Temple and Schur bounds for Ni₄ as a three-armed star

All 4 sites are Ni²⁺ (s = 1). H = Σ J Sᵢ·Sⱼ over 3 bonds (model values, cm⁻¹):
J = 12 on 1–3, 1–4
J = 10 on 1–2
Bound E(S), the lowest energy of total spin S, and find the ground state's spin.

Bounds are rounded outwards (lower ones down, upper ones up), and the squared elements w and the terms of Schur's sum are rounded up. Errors and differences come from the printed numbers.

With S(…) summing spins, H is H₀ = 12 S₁·S(2,3,4) plus V = −2 S₁·S₂. If S(2,4) and S(2,3,4) have spins a and b, H₀ has Kambe's levels ε = −6 b(b+1) + 6 S(S+1) − 12. Also −2 S₁·S₂ ≥ −2×1×1 = −2.

By Weyl, a sector's nth level is at least its nth ε − 2; ρ is this bound for n = 2. Its first Kambe state has ⟨H⟩ = η ≥ E, where each bond of V adds J × projection factors × the dot product of the groups it joins. V's squared elements w to other states follow from 6j symbols, and only nonzero ones are listed. Temple gives E ≥ η − Σw/(ρ − η) if η < ρ. The Schur complement gives E ≥ L if L < ρ and Σ w/(ε − 2 − L) ≤ η − L.

S = 2, 6 multiplets: (a, b) = (2, 3) at ε = −48, (1, 2) at −12, (2, 2) at −12, (0, 1) at 12, …
  η = −48 − 2×(1/3)×(−4) = −136/3, between −45.33334 and −45.33333, and ρ = −14.
  To (1, 2) at −12: w = 2²×7/15 < 1.867
  To (2, 2) at −12: w = 2²×7/45 < 0.6223
  Temple: E ≥ −45.33334 − 2.4893/31.33333 ≥ −45.4128.
  Schur: L = −45.4126 works, as 1.867/31.4126 + 0.6223/31.4126 ≤ 0.05944 + 0.01982 = 0.07926 ≤ 0.07926.

S = 1, 6 multiplets: (a, b) = (1, 2) at ε = −36, (2, 2) at −36, (0, 1) at −12, (1, 1) at −12, …
  η = −36 − 2×(1/4)×(−3) = −34.5. The lowest ε is degenerate, so Weyl's E ≥ −38 stands.

Diagonalization certifies −45.407302 ≤ E(2) ≤ −45.407301. Errors from that upper end, relative to η − E ≈ −45.33333 + 45.407301 = 0.073971, with Schur and Ritz keeping the lowest Kambe states exactly:
  Weyl: ≥ −50 (6209%)
  Temple: ≥ −45.4128 (7.4%)
  1 state: ≥ −45.4126 (7.2%), ≤ −45.33333 (100%)
  3 states: ≥ −45.407313 (0.016%), ≤ −45.40709 (0.29%)
Second-order perturbation theory, −45.33333 − 1.867/36 − 0.6223/36 ≈ −45.4025, is too high by 6.5% of η − E.

For other spins Weyl gives E(0) ≥ −26 from (0, 1), E(3) ≥ −14 from (2, 3), E(4) ≥ 34 from (2, 3). So S = 2 is lowest, by between −38 + 45.407301 = 7.407301 and −34.5 + 45.407302 = 10.907302 cm⁻¹.